Rydberg blockade on a line of 15, at detuning Δ = 6

15 atoms are numbered along a line, and neighbours are blockaded. No such pair may be doubly excited. In units of half the Rabi frequency, H = −Σ σˣᵢ − Δk on the allowed configurations, where k counts excited atoms and Δ = 6. Bound the lowest energy E₀.

Bounds, including those on Hψ/ψ, ⟨k⟩ and the cliques' levels, are rounded outwards (lower ones down, upper ones up) unless marked ≈. Widths come from the printed bounds.

Keeping the blockade only inside the cliques {1,2}, {3,4}, {5,6}, {7,8}, {9}, {10,11}, {12,13}, {14,15} enlarges the space, which can only lower the energy. Each clique is then a superatom whose drive grows as √size, with lowest level −(6 + √(36 + 4×2))/2 > −6.317 and −(6 + √(36 + 4×1))/2 > −6.163, so E₀ ≥ −7×6.317 − 6.163 = −50.382.

Off-diagonal elements are ≤ 0, so E₀ ≥ min Hψ/ψ for any ψ > 0 (Barta). The N(k) configurations with k excitations leave at most F(k) atoms free to be excited. Take ψ = 3.3ᵏ. Then Hψ/ψ (last column) is lowest for an excited set that leaves the most free:
k | N | such a set | its free atoms | F | −k/3.3 − 6k − 3.3F ≥
0 | 1 | {} | {1…15} | 15 | −49.5
1 | 15 | {1} | {3…15} | 13 | −49.21
2 | 91 | {1,3} | {5…15} | 11 | −48.91
3 | 286 | {1,3,5} | {7…15} | 9 | −48.61
4 | 495 | {1,3,5,7} | {9…15} | 7 | −48.32
5 | 462 | {1,3,5,7,9} | {11…15} | 5 | −48.02
6 | 210 | {1,3,5,7,9,11} | {13,14,15} | 3 | −47.72
7 | 36 | {1,3,5,7,9,11,13} | {15} | 1 | −47.43
8 | 1 | {1,3,5,7,9,11,13,15} | {} | 0 | −50.43
So this ψ gives E₀ ≥ −50.43. From above, ψ = 26ᵏ weights the rows by N×676ᵏ, mostly k = 7 (5.05%) and k = 8 (94.90%). The unrounded weights give ⟨k⟩ ≥ 7.9485, so E₀ ≤ −(6 + 2/26)⟨k⟩ ≤ −48.30.

Now let ψ be any function of k. Barta gives E₀ ≥ −49.43 if every ratio r(k) = ψ(k+1)/ψ(k) has F(k)r(k) ≤ 49.43 − 6k − k/r(k−1). Rounding each down:
  r(0) = 49.43/15 → 3.295
  r(1) = (49.43 − 6 − 1/3.295)/13 → 3.317
  r(2) = (49.43 − 12 − 2/3.317)/11 → 3.347
  r(3) = (49.43 − 18 − 3/3.347)/9 → 3.392
  r(4) = (49.43 − 24 − 4/3.392)/7 → 3.464
  r(5) = (49.43 − 30 − 5/3.464)/5 → 3.597
  r(6) = (49.43 − 36 − 6/3.597)/3 → 3.92
  r(7) = (49.43 − 42 − 7/3.92)/1 → 5.644
and finally 49.43 − 48 − 8/5.644 ≈ 0.013 ≥ 0. This is a tridiagonal eigenproblem with squared off-diagonals (k+1)F(k) = 15, 26, 33, 36, 35, 30, 21, 8. Rayleigh's upper bound replaces F(k) by its mean (k+1)N(k+1)/N(k), giving 15, 2²×91/15 ≈ 24.3, 3²×286/91 ≈ 28.3, 4²×495/286 ≈ 27.7, 5²×462/495 ≈ 23.3, 6²×210/462 ≈ 16.4, 7²×36/210 ≈ 8.40, 8²×1/36 ≈ 1.78.

Or each excited atom brings its own factor:
atoms | neighbours | factor | true occupation ≈
1, 15 | 1: {2} | 5.37 | 0.97
2, 14 | 2: {1,3} | 0.93 | <0.0001
3, 13 | 3: {2,4} | 5.37 | 0.97
4, 12 | 4: {3,5} | 0.93 | <0.0001
5, 11 | 5: {4,6} | 5.37 | 0.97
6, 10 | 6: {5,7} | 0.93 | <0.0001
7, 9 | 7: {6,8} | 5.37 | 0.97
8 | 8: {7,9} | 0.93 | <0.0001
Of the 1597 configurations, none is worse than the first of these three:
  {2,4,6,8,10,12,14} excited, none free: −42 − 7/0.93 ≥ −49.527
  {1,3,5,7,9,11,13,15} excited, none free: −48 − 8/5.37 ≥ −49.490
  none excited, all free: −8×5.37 − 7×0.93 ≥ −49.470
So E₀ ≥ −49.527, against −50.43 with one factor.

Barta's and Rayleigh's bounds, each optimized separately, with parameters counted after symmetry and widths relative to the 1.29896 that driving provably gains below −48:
  ψ(k), from the two tridiagonal eigenvalues (8 parameters): [−49.4202, −48.3185], 85%
  a factor per excited atom (8 parameters): [−49.4902, −49.2989], 15%
  × a function of k (15 parameters): [−49.3170, −49.2989], 1.4%
  × a factor per free atom (22 parameters, 0.3 s): [−49.29913, −49.29896], 0.013%
  eigenvector (all 1597 configurations): [−49.29897, −49.29896]

With 22 parameters, the ψ found by minimizing ⟨H⟩ has min Hψ/ψ ≈ −86.52, while Barta's best ψ has ⟨H⟩ ≈ −49.298926.

Eigenvectors also give E₀ ≥ −47.3525 at Δ = 5.75 and −51.2495 at 6.25. By concavity in Δ, the ground state's ⟨k⟩ lies between 4(49.29896 − 47.3525) = 7.78584 and 4(51.2495 − 49.29896) = 7.80216. So a measurement finds the one maximum independent set with probability ≥ ⟨k⟩ − 7 ≥ 0.78584 (numerically 0.81).